Closing an energy window from both sides: 6 electrons in 6 orbitals of vinyl chloride with its C2–Cl bond stretched to 3.65 Å

Vinyl chloride (C₂H₃Cl, SMILES C=CCl, with its heavy atoms numbered from the left), with its C2–Cl bond stretched from 1.72 to 3.65 Å. Bond lengths in Å: C1–C2 1.32; C2–H6 1.08. We keep 6 electrons in 6 localized RHF/cc-pVDZ orbitals, and freeze the other 26. Filled in the mean field: 1 = σ(C2–H6), 2 = π(C1–C2), 3 = σ(C2–Cl). Empty: 4 = σ*(C2–Cl), 5 = π*(C1–C2), 6 = σ*(C2–H6).

H = Σ h_pq E_pq + ½ Σ (pq|rs)(E_pq E_rs − δ_qr E_ps), where E_pq = a_p†a_q + b_p†b_q, and a and b annihilate up and down electrons. Our bounds are for this finite model, defined by these rounded integrals, with h_pq = h_qp, (pq|rs) = (qp|rs) = (rs|pq) and all others zero. Repulsion integrals under 8 were replaced by their mean field. All energies are in millihartree.
h11 = −2732, h22 = −2122, h33 = −1503, h44 = −2057, h55 = −1807, h66 = −1765, h13 = 11, h14 = 28, h16 = −214, h25 = 302, h34 = −379, h36 = −74, h46 = −63
(11|11) = 711, (11|22) = 396, (11|33) = 210, (11|44) = 444, (11|55) = 396, (11|66) = 642, (22|22) = 469, (22|33) = 192, (22|44) = 390, (22|55) = 470, (22|66) = 369, (33|33) = 388, (33|44) = 286, (33|55) = 190, (33|66) = 202, (44|44) = 495, (44|55) = 390, (44|66) = 411, (55|55) = 504, (55|66) = 368, (66|66) = 644
(12|12) = 25, (13|13) = 11, (14|14) = 42, (15|15) = 31, (16|16) = 151, (24|24) = 14, (25|25) = 138, (26|26) = 13, (34|34) = 110, (36|36) = 12, (45|45) = 16, (46|46) = 27, (56|56) = 18
(11|13) = −24, (11|14) = −27, (11|16) = 30, (11|25) = −125, (11|34) = 127, (11|36) = 46, (11|46) = −20, (22|14) = −13, (22|16) = 75, (22|25) = −17, (22|34) = 107, (22|36) = 11, (22|46) = −28, (33|13) = 11, (33|14) = 12, (33|16) = 25, (33|25) = −31, (33|34) = −70, (33|36) = −20, (33|46) = 15, (44|13) = 11, (44|14) = 10, (44|16) = 102, (44|25) = −94, (44|34) = 110, (44|36) = 10, (44|46) = −12, (55|14) = −8, (55|16) = 80, (55|25) = 13, (55|34) = 107, (55|36) = 13, (55|46) = −24, (66|13) = −25, (66|14) = −20, (66|16) = −21, (66|25) = −110, (66|34) = 114, (66|36) = 48, (66|46) = −20
(12|15) = −27, (12|26) = 16, (12|56) = −18, (13|14) = 19, (13|16) = 20, (13|46) = 11, (14|16) = 9, (14|46) = 27, (15|26) = −17, (15|56) = 21, (16|25) = −41, (16|34) = 37, (16|36) = −11, (24|45) = −13, (25|34) = −35, (25|36) = −9, (26|56) = −15, (34|36) = 21, (34|46) = −11

We want a narrow window on the energy E of the lowest singlet. Is the lower bound or the trial state more at fault? The variational 2-RDM (two-electron reduced density matrix) lower bound, or bootstrap, is a semidefinite program. Its unknowns are the one- and two-body moments (expectation values), and it minimizes ⟨H⟩ under conditions that the true state meets. The moments that it finds, the minimizer, need not be those of any state. They can be taken real, and averaged over spin rotations and the changes of orbitals' signs that leave H unchanged. We start with the sum rules ⟨N⟩ = 6, ⟨E_pq N⟩ = 6⟨E_pq⟩ and ⟨S²⟩ = 0, and with ⟨O†O⟩ ≥ 0 for every O that removes two electrons (the P condition), adds two (Q) or moves one (G). At each step we try further conditions, going on to larger ones, up to a limit, if none gains much. We shortlist them by their results, and from that list keep the cheapest that gains at least nine tenths as much as the best. We then try some larger trial states, and take the smallest that would gain more than that condition did. As if full CI were out of reach, we allow at most 148 coefficients.

For orbital 1, say, α1 = a1†a1, β1 = b1†b1, α1′ = 1 − α1, n1 = E11, m1 = 2 − n1, S1 is its spin, and z1 and s1 project on zero and single occupation. A configuration lists the number of electrons in each orbital. The upper bound comes from a cheap configuration-interaction (CI) trial state, here CI in the configurations 222000, 202020, 220200, 022002 and 211110, at −8085.679. Its main configurations, with their weights rounded down, are 222000 93.4%, 202020 3.3%, 220200 2.1%, 022002 0.65%, 211110 0.32%. We start from the minimizer's likeliest configuration, and add others, now and later, in order of their gains in perturbation theory. Numbers are computed in floating point unless they are called proved. Proved bounds are rounded outwards. Unproved energies and gains can be off by 1 in their last digit, as we round them so that they add up. Working uses the printed numbers, an expectation value given without working uses the unrounded moments, and a 0 may be a small number rounded.

Step 1. P, Q and G give −8130.360, which leaves a gap of 44.681. We show a few of the moments, rounded, in units of 10⁻⁴. We mostly pick ones that differ a lot from the trial state's, or that a test below depends on.
moment | meaning | trial state | minimizer
m3 | holes in σ(C2–Cl) | 464 | 3246
n4 | electrons in σ*(C2–Cl) | 464 | 3058
m2n5 | holes in π(C1–C2) times electrons in π*(C1–C2) | 1382 | 1818
m3n5 | holes in σ(C2–Cl) times electrons in π*(C1–C2) | 33 | 568
S3·S4 | spin correlation of σ(C2–Cl) and σ*(C2–Cl) | −25 | −772
E43 | an electron from σ(C2–Cl) to σ*(C2–Cl) | 0 | 2460
E43² | a pair from σ(C2–Cl) to σ*(C2–Cl) | −2841 | −5328
Against the trial state, the minimizer changes the terms of H that move no electrons by +116.27. Among the others, it saves most on moving an electron from σ(C2–Cl) to σ*(C2–Cl) (−53.16), then a pair from σ(C2–Cl) to σ*(C2–Cl) (−27.36), then an electron from σ*(C2–Cl) to σ*(C2–H6) (−27.22).

Erdahl's T1 condition is ⟨O†O + OO†⟩ ≥ 0 for any sum O of products of three annihilators. The three-body terms cancel. T2 is like T1, but for products of a creator followed by two annihilators. The negative eigenvalues of the whole T1 matrix, over spin orbitals, add up to −2506 in those units, with most weight on products of the orbitals 235 (14%), 146 (11%), 234 (8%) and 345 (6%). Those of T2 add up to −11686, led by 4†25 (5%), 5†34 (4%), 2†34 (3%) and 5†25 (3%).

To find the numbered tests, we scan thousands of simple inequalities at the minimizer, and pick a few that it breaks, favouring short ones with a large estimated gain.

(1) This tests the amplitude for moving two electrons from π(C1–C2) and σ*(C2–Cl) to σ(C2–Cl) and π*(C1–C2) with the T1 operators u = a2b3a5 and v = a2b2a4, writing (u,v) for ⟨u†v + vu†⟩.
(u,u) = ⟨α2β3α5 + α2′β3′α5′⟩ = ⟨α5 + α2′β3′ − α2′α5 − β3′α5⟩ = 492 + 125 − 488 − 152 = −23, which is already impossible
(v,v) = ⟨α2β2α4 + α2′β2′α4′⟩ = ⟨α4 + α2′β2′ − α2′α4 − β2′α4⟩ = 1529 + 419 − 114 − 130 = 1704
(u,v) = ⟨a5†b3†b2a4⟩ = 177
For O = 10u − v, (O,O) = 100(−23) + 1704 − 20(177) = −4136, which is impossible. The trial state gives 565.

(2) X = α2′ + α3′ − α5 takes integer values, so X(X − 1) ≥ 0.
⟨½X(X − 1)⟩ = ⟨α5 + α2′α3′ − α2′α5 − α3′α5⟩ = 492 + 102 − 488 − 133 = −27, which is impossible. The trial state gives 0.

T2′ extends T2 by letting each of its two squares add its own single annihilators, on any of the same orbitals, to O. Braces limit O to some orbitals. Doublet or quartet limits O to that spin. We can ask that a few orbitals have a positive reduced density matrix, with only the electron numbers and spins that the other orbitals can complete. Its higher moments are new unknowns, shared with any other condition on those orbitals.
A condition's cost is its number of Lagrange multipliers: one for an equation or inequality, and r(r + 1)/2 for each spin block with r rows, which makes 2034 for P, Q and G. Its least eigenvalue is that of its matrix at the current minimizer, in the moments' units, with a row for each distinct product of operators. Its gain is the rise in the bound when we add it and solve again. A density matrix has a row for each allowed state. Higher moments are chosen to make the least eigenvalue as large as possible, even where kept conditions share them.
To search for good orbitals for a type of condition, we estimate the gains of many choices, solve with up to three of the most promising, and list the best. Other candidates may just take the orbitals of a numbered test. In all we solve with 12 conditions, and list 6.
condition | cost | least eigenvalue | gain
(2) alone | 1 | – | 0.157
(1) alone | 1 | – | 0.157
(2) for every choice of orbitals | 20 | – | 0.186
quartet T2 on {2,4,5} | 45 | −43 | 0.253
T2′ on {1,2} | 81 | 19 | 0.000
density matrix of {2,3,5} | 105 | −4.3 | 0.594
We keep the density matrix of {2,3,5}, and the gap falls to 44.087.

We can also lower the upper bound. The trial state has 6 coefficients, one for each spin-adapted configuration, and we try some with more.
trial state | coefficients | fall in energy
the same CI with 221100 and 220101 added | 8 | 13.283
CI with no singly occupied orbital (DOCI) | 20 | 1.695
multireference CISD (up to two electrons moved from 222000 or 202020) | 85 | 31.092
multireference CISD (up to two electrons moved from 222000, 202020 or 220200) | 112 | 35.590
We move to the same CI with 221100 and 220101 added, at −8098.962, and the gap falls to 30.804.

Step 2.
moment | meaning | trial state | minimizer
m3 | holes in σ(C2–Cl) | 1608 | 3190
n4 | electrons in σ*(C2–Cl) | 1551 | 3007
z1 | σ(C2–H6) empty | 59 | 116
m2n5 | holes in π(C1–C2) times electrons in π*(C1–C2) | 1230 | 1783
E43 | an electron from σ(C2–Cl) to σ*(C2–Cl) | 1880 | 2452
With K = n4 + n5 + n6 electrons excited, ⟨K(K − 1)⟩/⟨K⟩ would be 1 for double excitations alone. It is 0.85 in the trial state and 1.03 in the minimizer, whose excitations come in larger bunches.

The negative eigenvalues of T1 add up to −1727, led by 234 (9%), 156 (9%), 346 (7%) and 125 (7%). Those of T2 add up to −8629, led by 2†16 (3%), 1†34 (3%), 5†34 (3%) and 3†16 (3%).

(3) The spin of π*(C1–C2) can couple to σ(C2–H6) only while that holds one electron, and S1·S5 is −¾ in a singlet and ¼ in a triplet. So S1·S5 ≤ ¼ s1.
⟨¼ s1 − S1·S5⟩ = ¼(58) − 18 = −3.5, which is impossible. The trial state gives 0.

(4) This tests the amplitude for moving two electrons from σ(C2–H6) and π*(C1–C2) to π(C1–C2) and σ*(C2–H6) with the T1 operators u = b1a2a5 and v = a2b2a6.
(u,u) = ⟨β1α2α5 + β1′α2′α5′⟩ = ⟨α5 + β1′α2′ − β1′α5 − α2′α5⟩ = 492 + 48 − 62 − 481 = −3, which is already impossible
(v,v) = ⟨α2β2α6 + α2′β2′α6′⟩ = ⟨α6 + α2′β2′ − α2′α6 − β2′α6⟩ = 239 + 408 − 34 − 40 = 573
(u,v) = ⟨−a6†b2†b1a5⟩ = −103
For O = 5u + v, (O,O) = 25(−3) + 573 + 10(−103) = −532, which is impossible. The trial state gives 392.

Three sets in braces give the orbitals for each of O's three factors.
We solve with 13 conditions, and list 7.
condition | cost | least eigenvalue | gain
(3) alone | 1 | – | 0.004
density matrix of {1,5} | 15 | −1.7 | 0.004
T1 on {2}{1,2}{5,6} | 24 | −30 | 0.178
quartet T2 on {2,4,5} | 45 | −3.1 | 0.001
density matrix of {1,3,6} | 105 | −2.1 | 0.728
T1 on {1,2}{2,6}{1,5,6} | 130 | −32 | 0.479
T2 on {1,2,4}†{1,3}{5,6} | 378 | −26 | 0.786
We keep the density matrix of {1,3,6}, and the gap falls to 30.076.

trial state | coefficients | fall in energy
CI with a fixed number of electrons in each group of orbitals (2 in {1,6}, 2 in {2,5}, 2 in {3,4}) | 37 | 8.984
multireference CISD (up to two electrons moved from 222000 or 220200) | 85 | 18.399
multireference CISD (up to two electrons moved from 222000, 220200 or 221100) | 102 | 21.804
CISDT (up to three electrons moved from 222000) | 120 | 17.226
We move to CI with a fixed number of electrons in each group of orbitals (2 in {1,6}, 2 in {2,5}, 2 in {3,4}), at −8107.946, and the gap falls to 21.092.

Step 3.
moment | meaning | trial state | minimizer
m3 | holes in σ(C2–Cl) | 1886 | 3230
n4 | electrons in σ*(C2–Cl) | 1886 | 3045
m1n5 | holes in σ(C2–H6) times electrons in π*(C1–C2) | 42 | 237
m2n5 | holes in π(C1–C2) times electrons in π*(C1–C2) | 1602 | 1767
E64 | an electron from σ*(C2–Cl) to σ*(C2–H6) | 0 | 842
Against the trial state, the minimizer changes the terms of H that move no electrons by +60.26. Among the others, it saves most on moving an electron from σ*(C2–Cl) to σ*(C2–H6) (−27.40), then an electron from σ(C2–Cl) to σ*(C2–Cl) (−21.54).

The negative eigenvalues of T1 add up to −1657, led by 234 (11%), 156 (9%), 235 (7%) and 125 (7%). Those of T2 add up to −7831, led by 2†16 (4%), 5†25 (3%), 5†34 (3%) and 6†25 (3%).

(5) This tests the amplitude for moving two electrons from σ(C2–H6) and π*(C1–C2) to π(C1–C2) and σ*(C2–H6) with the T1 operators u = b1a2a5, v = b1a4a6 and w = a2b2a6.
(u,u) = ⟨β1α2α5 + β1′α2′α5′⟩ = ⟨α5 + β1′α2′ − β1′α5 − α2′α5⟩ = 488 + 63 − 67 − 479 = 5
(v,v) = ⟨β1α4α6 + β1′α4′α6′⟩ = ⟨β1′ − β1′α4 − β1′α6 + α4α6⟩ = 146 − 59 − 102 + 35 = 20
(w,w) = ⟨α2β2α6 + α2′β2′α6′⟩ = ⟨α6 + α2′β2′ − α2′α6 − β2′α6⟩ = 239 + 403 − 34 − 43 = 565
(u,v) = ⟨a4†a6†a5a2⟩ = 14
(u,w) = ⟨−a6†b2†b1a5⟩ = −96
(v,w) = ⟨−a4†b1†b2a2⟩ = −14
For O = 6u − 2v + w, (O,O) = 36(5) + 4(20) + 565 − 24(14) + 12(−96) − 4(−14) = −607, which is impossible. The trial state gives 188.

We solve with 14 conditions, and list 7.
condition | cost | least eigenvalue | gain
(5) with any coefficients | 6 | −15 | 0.066
density matrix of {1,2,5} | 105 | −1.8 | 0.210
T1 on {1,2}{2,4}{5,6} | 126 | −22 | 0.169
T2 on {1,2,4}†{1,3}{5,6} | 378 | −11 | 0.265
T2′ on {2,5,6} | 606 | −18 | 0.060
T2 on {1,4,5,6}†{1,2,5}{1,2,5} | 744 | −43 | 0.800
T1 on {1,2,5}{1,4,5,6}{2,4,5,6} | 796 | −41 | 1.412
We keep T1 on {1,2,5}{1,4,5,6}{2,4,5,6}, and the gap falls to 19.680.

trial state | coefficients | fall in energy
the same CI with 220101, 221001 and 022200 added | 40 | 11.231
the same CI with 220101, 221001, 022200, 211011, 022020, 022101, 121200 and 200121 added | 46 | 13.385
CISD (up to two electrons moved from 222000) | 55 | 2.695
CI with at most two singly occupied orbitals | 110 | 2.606
We move to the same CI with 220101, 221001 and 022200 added, at −8119.177, and the gap falls to 8.449.

Step 4.
moment | meaning | trial state | minimizer
m2 | holes in π(C1–C2) | 832 | 972
m3 | holes in σ(C2–Cl) | 2957 | 3230
n4 | electrons in σ*(C2–Cl) | 2821 | 3055
E43 | an electron from σ(C2–Cl) to σ*(C2–Cl) | 2476 | 2444
E64 | an electron from σ*(C2–Cl) to σ*(C2–H6) | 594 | 851

The negative eigenvalues of T1 add up to −1070, led by 234 (11%), 245 (10%), 235 (9%) and 345 (9%). Those of T2 add up to −5436, led by 4†34 (4%), 3†35 (4%), 3†34 (4%) and 3†23 (3%).

Three-positivity is ⟨O†O⟩ ≥ 0 for every O with terms of degree one and three, with the three-body moments as new unknowns.
We solve with 18 conditions, and list 8.
condition | cost | least eigenvalue | gain
density matrix of {1,4,6} | 105 | −1.2 | 0.435
quartet T2 on {1,3,4,6} | 300 | −33 | 0.377
T2 on {2,5}†{3,4}{1,3,6} | 308 | −55 | 0.277
T2 on {1,4,5,6}†{1,2,5}{1,2,5} | 744 | −12 | 0.099
three-positivity on {1,4,6} | 1094 | −6.4 | 0.313
quartet T2 on {1,3,4,5,6}†{3,4,5,6}{1,2,4,5,6} | 2485 | −61 | 1.895
all of T1 | 2695 | −65 | 2.431
T2′ on {1,3,4,6} | 2928 | −60 | 1.069
We keep all of T1, and the gap falls to 6.018.

trial state | coefficients | fall in energy
the same CI with 220002, 200121 and 211011 added | 44 | 1.821
the same CI with 220002, 200121, 211011, 121200, 210111, 022020, 022101 and 201021 added | 50 | 3.480
multireference CISD (up to two electrons moved from 222000 or 221100) | 92 | −3.252
multireference CISD (up to two electrons moved from 222000, 221100 or 220200) | 102 | 1.589
We move to the same CI with 220002, 200121, 211011, 121200, 210111, 022020, 022101 and 201021 added, at −8122.657, and the gap falls to 2.538.

Step 5.
moment | meaning | trial state | minimizer
m2 | holes in π(C1–C2) | 869 | 920
m1m2 | holes in σ(C2–H6) times holes in π(C1–C2) | 40 | 81
m2m3 | holes in π(C1–C2) times holes in σ(C2–Cl) | 346 | 290
E52 | an electron from π(C1–C2) to π*(C1–C2) | 1006 | 1029
E61E52 | electrons from σ(C2–H6) to σ*(C2–H6) and from π(C1–C2) to π*(C1–C2) | 503 | 608
Against the trial state, the minimizer changes the terms of H that move no electrons by +3.79. Among the others, it saves most on moving an electron from π(C1–C2) to π*(C1–C2) (−1.25), then two electrons from σ(C2–H6) and π(C1–C2) to π*(C1–C2) and σ*(C2–H6) (−1.02), then two electrons from π(C1–C2) and σ(C2–Cl) to σ*(C2–Cl) and π*(C1–C2) (−0.98).

The whole T1 matrix has hardly any negative part. The negative eigenvalues of T2 add up to −708, led by 4†34 (7%), 3†34 (7%), 5†25 (6%) and 1†16 (4%).

We solve with 19 conditions, and list 9. From a long list like this one we also drop some at random, but never the best of all.
condition | cost | least eigenvalue | gain
T2′ on {1,2,3} | 606 | 21 | 0.000
density matrix of {1,2,5,6} | 860 | −0.32 | 0.367
three-positivity on {1,2,5} | 1094 | 0.55 | 0.028
density matrices of {1,2,5,6} and {1,3,4,6} | 1720 | −0.32 | 0.550
quartet T2 on {1,3,4,5,6}†{3,4,5,6}{1,2,4,5,6} | 2485 | −5.1 | 0.251
T2′ on {1,2,5,6} | 2928 | −5.7 | 0.047
T2 on {1,2,3,4,5,6}†{1,3,4}{3,4,5,6} | 8745 | −28 | 0.393
T2′ on {1,2,3,5,6}†{1,2,3,4,5}{1,2,3,4,5,6} | 20428 | −31 | 1.124
three-positivity on {1,2,3,5,6} | 21330 | −11 | 0.601
We keep T2′ on {1,2,3,5,6}†{1,2,3,4,5}{1,2,3,4,5,6}, and the gap falls to 1.414.

trial state | coefficients | fall in energy
the same CI with 121002, 202200 and 021120 added | 53 | 0.286
the same CI with 121002, 202200, 021120, 101220, 020220, 200022, 210012 and 112110 added | 59 | 0.490
The condition gained more, so the trial state stays.

We stop here, as the conditions have grown too costly.

These five additions cost 24129. Leaving out each addition in turn would lose 0.000, 0.000, 0.000, 0.056 and 1.124. So T1 on {1,2,5}{1,4,5,6}{2,4,5,6}, for one, could now be dropped. For comparison, with the last trial state, P, Q and G would leave 2.631 with all of T1 at a cost of 2695, or 1.101 with all of T2′ at a cost of 30201.

For the conditions that we kept, the Lagrange multipliers write H as a constant plus terms with nonnegative expectation values (a sum-of-squares certificate, too long to print). Rounding them and the trial state, checking in exact arithmetic and rounding the result outwards proves −8124.072 ≤ E ≤ −8122.657.
Evaluating the certificate in the trial state shows where the remaining gap is, rounded so as to add up: 0.040 in P, 0.076 in Q, 0.406 in G, 0.217 in all of T1 and 0.675 in T2′ on {1,2,3,5,6}†{1,2,3,4,5}{1,2,3,4,5,6}. The other conditions have under 0.001 each. Full CI, which is affordable here, gives −8123.422, so 0.765 of the gap is the trial state's own error.